Kambe's coupling scheme for a Heisenberg magnet on a graph of seven sites and twelve bonds

Site i has spin sᵢ and spin vector Sᵢ (ħ = 1). Find the lowest eigenvalue E₀, and the fields h at which the magnetization jumps when −hΣᵢ Sᵢᶻ is added, for
  (a) H = −S₁·S₂ + 2S₁·S₆ + 2S₁·S₇ + 2S₂·S₆ + 2S₂·S₇ + 3S₃·S₄ + 2S₃·S₆ + 2S₃·S₇ + 2S₄·S₆ + 2S₄·S₇ + 2S₅·S₆ + 2S₅·S₇, with all spins 1/2
  (b) H = S₁·S₂ + 2S₁·S₆ + 2S₁·S₇ + 2S₂·S₆ + 2S₂·S₇ − S₃·S₄ + 2S₃·S₆ + 2S₃·S₇ + 2S₄·S₆ + 2S₄·S₇ + 2S₅·S₆ + 2S₅·S₇, with all spins 1
  (c) H = 6S₁·S₂ + 3S₁·S₆ + 3S₁·S₇ + 3S₂·S₆ + 3S₂·S₇ + 2S₃·S₄ + 3S₃·S₆ + 3S₃·S₇ + 3S₄·S₆ + 3S₄·S₇ + 3S₅·S₆ + 3S₅·S₇, with all spins 1

(a) Let A = S₁ + S₂, B = S₃ + S₄, C = A + B, D = C + S₅, F = S₆ + S₇, S = D + F. Then
  H = −S₁·S₂ + 3S₃·S₄ + 2D·F = −(1/2)A² + (3/2)B² − D² − F² + S² − 3/2.
These squares commute, a group of spin p has the square p(p + 1), and only the triangle rule ties their spins. For each spin of each group, keep the least sum of the terms within it, with the spins of its two parts that reach it:
  For A, spin 0 gives 0; 1 gives −1
  For B, spin 0 gives 0; 1 gives 3
  For C, spin 0 from (0, 0) gives 0; 1 from (1, 0) gives −1; 2 from (1, 1) gives −1 + 3 = 2
  For D, spin 1/2 from (1, 1/2) gives −1 − 3/4 = −7/4; 3/2 from (1, 1/2) gives −1 − 15/4 = −19/4; 5/2 from (2, 1/2) gives 2 − 35/4 = −27/4
  For F, spin 0 gives 0; 1 gives −2
  For S, spin 1/2 from (3/2, 1) gives −19/4 − 2 + 3/4 = −6; 3/2 from (5/2, 1) gives −27/4 − 2 + 15/4 = −5; 5/2 from (5/2, 1) gives −27/4 − 2 + 35/4 = 0; 7/2 from (5/2, 1) gives −27/4 − 2 + 63/4 = 7

So E₀ = −6 − 3/2 = −15/2, at total spin 1/2. Minimizing each square separately would give −25/2, 67% too low. The slopes of the lower convex hull of the last line are the fields: the magnetization jumps to 3/2 at h = 1, to 5/2 at h = 5 and to 7/2 at h = 7.

(b) With the same groups,
  H = S₁·S₂ − S₃·S₄ + 2D·F = (1/2)A² − (1/2)B² − D² − F² + S².
The least partial sums are
  For A, spin 0 gives 0; 1 gives 1; 2 gives 3
  For B, spin 0 gives 0; 1 gives −1; 2 gives −3
  For C, spin 0 from (0, 0) gives 0; 1 from (1, 2) gives 1 − 3 = −2; 2 from (0, 2) gives −3; 3 from (1, 2) gives 1 − 3 = −2; 4 from (2, 2) gives 3 − 3 = 0
  For D, spin 0 from (1, 1) gives −2; 1 from (2, 1) gives −3 − 2 = −5; 2 from (2, 1) gives −3 − 6 = −9; 3 from (2, 1) gives −3 − 12 = −15; 4 from (3, 1) gives −2 − 20 = −22; 5 from (4, 1) gives −30
  For F, spin 0 gives 0; 1 gives −2; 2 gives −6
  For S, spin 0 from (2, 2) gives −9 − 6 = −15; 1 from (3, 2) gives −15 − 6 + 2 = −19; 2 from (4, 2) gives −22 − 6 + 6 = −22; 3 from (5, 2) gives −30 − 6 + 12 = −24; 4 from (5, 2) gives −30 − 6 + 20 = −16; 5 from (5, 2) gives −30 − 6 + 30 = −6; 6 from (5, 2) gives −30 − 6 + 42 = 6; 7 from (5, 2) gives −30 − 6 + 56 = 20

So E₀ = −24, at total spin 3. Minimizing each square separately would give −39, 63% too low. The magnetization jumps to 4 at h = 8, to 5 at h = 10, to 6 at h = 12 and to 7 at h = 14.

(c) With the same groups,
  H = 6S₁·S₂ + 2S₃·S₄ + 3D·F = 3A² + B² − (3/2)D² − (3/2)F² + (3/2)S² − 16.
The least partial sums are
  For A, spin 0 gives 0; 1 gives 6; 2 gives 18
  For B, spin 0 gives 0; 1 gives 2; 2 gives 6
  For C, spin 0 from (0, 0) gives 0; 1 from (0, 1) gives 2; 2 from (0, 2) gives 6; 3 from (1, 2) gives 6 + 6 = 12; 4 from (2, 2) gives 18 + 6 = 24
  For D, spin 0 from (1, 1) gives 2; 1 from (0, 1) gives −3; 2 from (1, 1) gives 2 − 9 = −7; 3 from (2, 1) gives 6 − 18 = −12; 4 from (3, 1) gives 12 − 30 = −18; 5 from (4, 1) gives 24 − 45 = −21
  For F, spin 0 gives 0; 1 gives −3; 2 gives −9
  For S, spin 0 from (2, 2) gives −7 − 9 = −16; 1 from (3, 2) gives −12 − 9 + 3 = −18; 2 from (4, 2) gives −18 − 9 + 9 = −18; 3 from (5, 2) gives −21 − 9 + 18 = −12; 4 from (5, 2) gives −21 − 9 + 30 = 0; 5 from (5, 2) gives −21 − 9 + 45 = 15; 6 from (5, 2) gives −21 − 9 + 63 = 33; 7 from (5, 2) gives −21 − 9 + 84 = 54

So E₀ = −18 − 16 = −34, at total spin 1 or 2. Minimizing each square separately would give −70, 106% too low. The magnetization jumps to 3 at h = 6, to 4 at h = 12, to 5 at h = 15, to 6 at h = 18 and to 7 at h = 21.